Lower bounds from smaller clusters, for charges (+2, −1, +2, −3) of masses (10, 10, 1, 1)

Four point charges move in continuous three-dimensional space, with H = Σ pᵢ²/2mᵢ + Σᵢ<ⱼ qᵢqⱼ/rᵢⱼ and ħ = 1. Particles 1 to 4 have charges +2, −1, +2, −3 and masses 10, 10, 1, 1. E is the bottom of the spectrum, at zero total momentum. Labels such as 12 name groups of particles. Bound E by splitting H.

Bounds are rounded outwards (lower ones down, upper ones up). Gaps, and percentages of them, come from the printed numbers.

If H is split into pieces, E is at least the sum of their ground energies. An attraction −g/r with kinetic energy νk²/2, where the momentum k is conjugate to the separation, has the ground energy −g²/(2ν). An isolated pair has ν = 1/mᵢ + 1/mⱼ:
attracting pairs | g | ν | energy alone
12 | 2 | 0.2 | −10
14 | 6 | 1.1 | −16.36
23 | 2 | 1.1 | −20/11
34 | 6 | 2 | −9

Drop the repulsions (13, 24) and divide each particle's kinetic energy equally among its attractions. Rounded down, the pairs get ν₁₂ = 0.1; ν₁₄ = ν₂₃ = 0.55; ν₃₄ = 1, so E ≥ −½[4/0.1 + 36/0.55 + 4/0.55 + 36/1] ≥ −74.364. Better, particle 1 gives all to 12; 2 gives all to 12; 3 gives 0.29 to 23 and 0.71 to 34; 4 gives 0.86 to 14 and 0.14 to 34. Then ν₁₂ = 0.2; ν₁₄ = 0.86; ν₂₃ = 0.29; ν₃₄ = 0.85, and E ≥ −½[4/0.2 + 36/0.86 + 4/0.29 + 36/0.85] ≥ −59.004.

At zero total momentum p₁ can be eliminated, and any combination Σcₙpₙ with cⱼ − cᵢ = 1 (and c₁ = 0) is conjugate to the separation of i and j. A semidefinite program picks
k₁₂ = p₂ + 0.441p₃ + 0.235p₄, ν₁₂ = 0.1865
k₁₄ = 0.083p₂ + 0.341p₃ + p₄, ν₁₄ = 0.941
k₂₃ = −0.111p₂ + 0.889p₃ + 0.145p₄, ν₂₃ = 0.418
k₃₄ = −0.035p₂ − 0.679p₃ + 0.321p₄, ν₃₄ = 1.35
To three decimals, Σνk² is 0.2p₂² + 1.098p₃² + 1.099p₄² + 0.199p₂·p₃ + 0.2p₂·p₄ + 0.2p₃·p₄, and twice the kinetic energy is 0.2p₂² + 1.1p₃² + 1.1p₄² + 0.2p₂·p₃ + 0.2p₂·p₄ + 0.2p₃·p₄. Unrounded, the latter minus the former is positive semidefinite. So E ≥ −½[4/0.1865 + 36/0.941 + 4/0.418 + 36/1.35] ≥ −47.971.

A triple can also keep part of a repulsion. Each takes a positive part of the kinetic form, which fixes its three ν (rounded here, with their shares of the isolated values; the rest of each is spent in triples that lack that pair). Its energy is at least inf (hφ)/φ for its Hamiltonian h and any φ > 0 (Barta). Here log φ is a polynomial of 255 terms in compactified distances, and Bernstein expansions verify the infimum. With optimized shares:
124: potential −1.76/r₁₂ − 3.24/r₁₄ + 2.4/r₂₄, with ν₁₂ = 0.1712 (86%), ν₁₄ = 0.5034 (46%), ν₂₄ = 0.4224 (38%). Its pair 14 alone would have −10.43, and the triple is above −10.4945.
123: potential −0.24/r₁₂ − 0.62/r₂₃ + 0.44/r₁₃, with ν₁₂ = 0.02701 (14%), ν₂₃ = 0.14753 (13%), ν₁₃ = 0.06611 (6.0%). Its pair 23 alone would have −1.303, and the triple is above −1.3106.
234: potential −1.38/r₂₃ − 1.2/r₃₄ + 0.6/r₂₄, with ν₂₃ = 0.5969 (54%), ν₃₄ = 0.5336 (27%), ν₂₄ = 0.0109 (0.99%). Its pair 23 alone would have −1.595, and the triple is above −2.7716.
134: potential −2.76/r₁₄ − 4.8/r₃₄ + 3.56/r₁₃, with ν₁₄ = 0.5867 (53%), ν₃₄ = 1.3273 (66%), ν₁₃ = 0.2700 (25%). Its pair 34 alone would have −8.679, and the triple is above −8.7339.
So E ≥ −10.4945 − 1.3106 − 2.7716 − 8.7339 ≥ −23.311.

From above, 200 correlated Gaussians give E ≤ −21.505, in ball arithmetic. Relative to that energy:
pieces | E ≥ | gap | seconds
pairs, equal shares | −74.364 | 246% | –
pairs, tuned shares | −59.004 | 174% | –
pairs, mixed momenta | −47.971 | 123% | 0.02
triples | −23.311 | 8.4% | 110
Thus −23.311 ≤ E ≤ −21.505, from the row for triples. Triples close 93% of the gap that pairs leave.

The rest is uncertified. The triples' own trial energies add up to −23.167, so up to about 8.0% of their gap comes from bounding them, and the rest from the splitting. With the repulsions dropped, the best triples would give about −46.8. In the Gaussian state the repulsion is 8.04 (13) and 8.40 (24), or 62% of the pairs' gap of 26.466. Each triple's mean in that state exceeds its bound. The last column is the loss, relative to |E|, of the best splitting without that triple and its copies.
triple | mean | excess, over all copies | loss without it
124 | −10.1589 | 0.3356 | 26%
123 | −1.1524 | 0.1582 | 0.79%
234 | −2.1018 | 0.6698 | 4.0%
134 | −8.0919 | 0.6420 | 39%

The relaxations' optimal ⟨1/r⟩, beside the Gaussian state's:
pairs | coupling | pairs' optimum | triples' optimum | Gaussians
12 | −2 | 10.7 | 7.4 | 8.51
13 | +4 | dropped | 1.8 | 2.01
14 | −6 | 6.38 | 4.0 | 3.70
23 | −2 | 4.78 | 2.6 | 2.05
24 | +3 | dropped | 2.1 | 2.80
34 | −6 | 4.44 | 2.6 | 2.68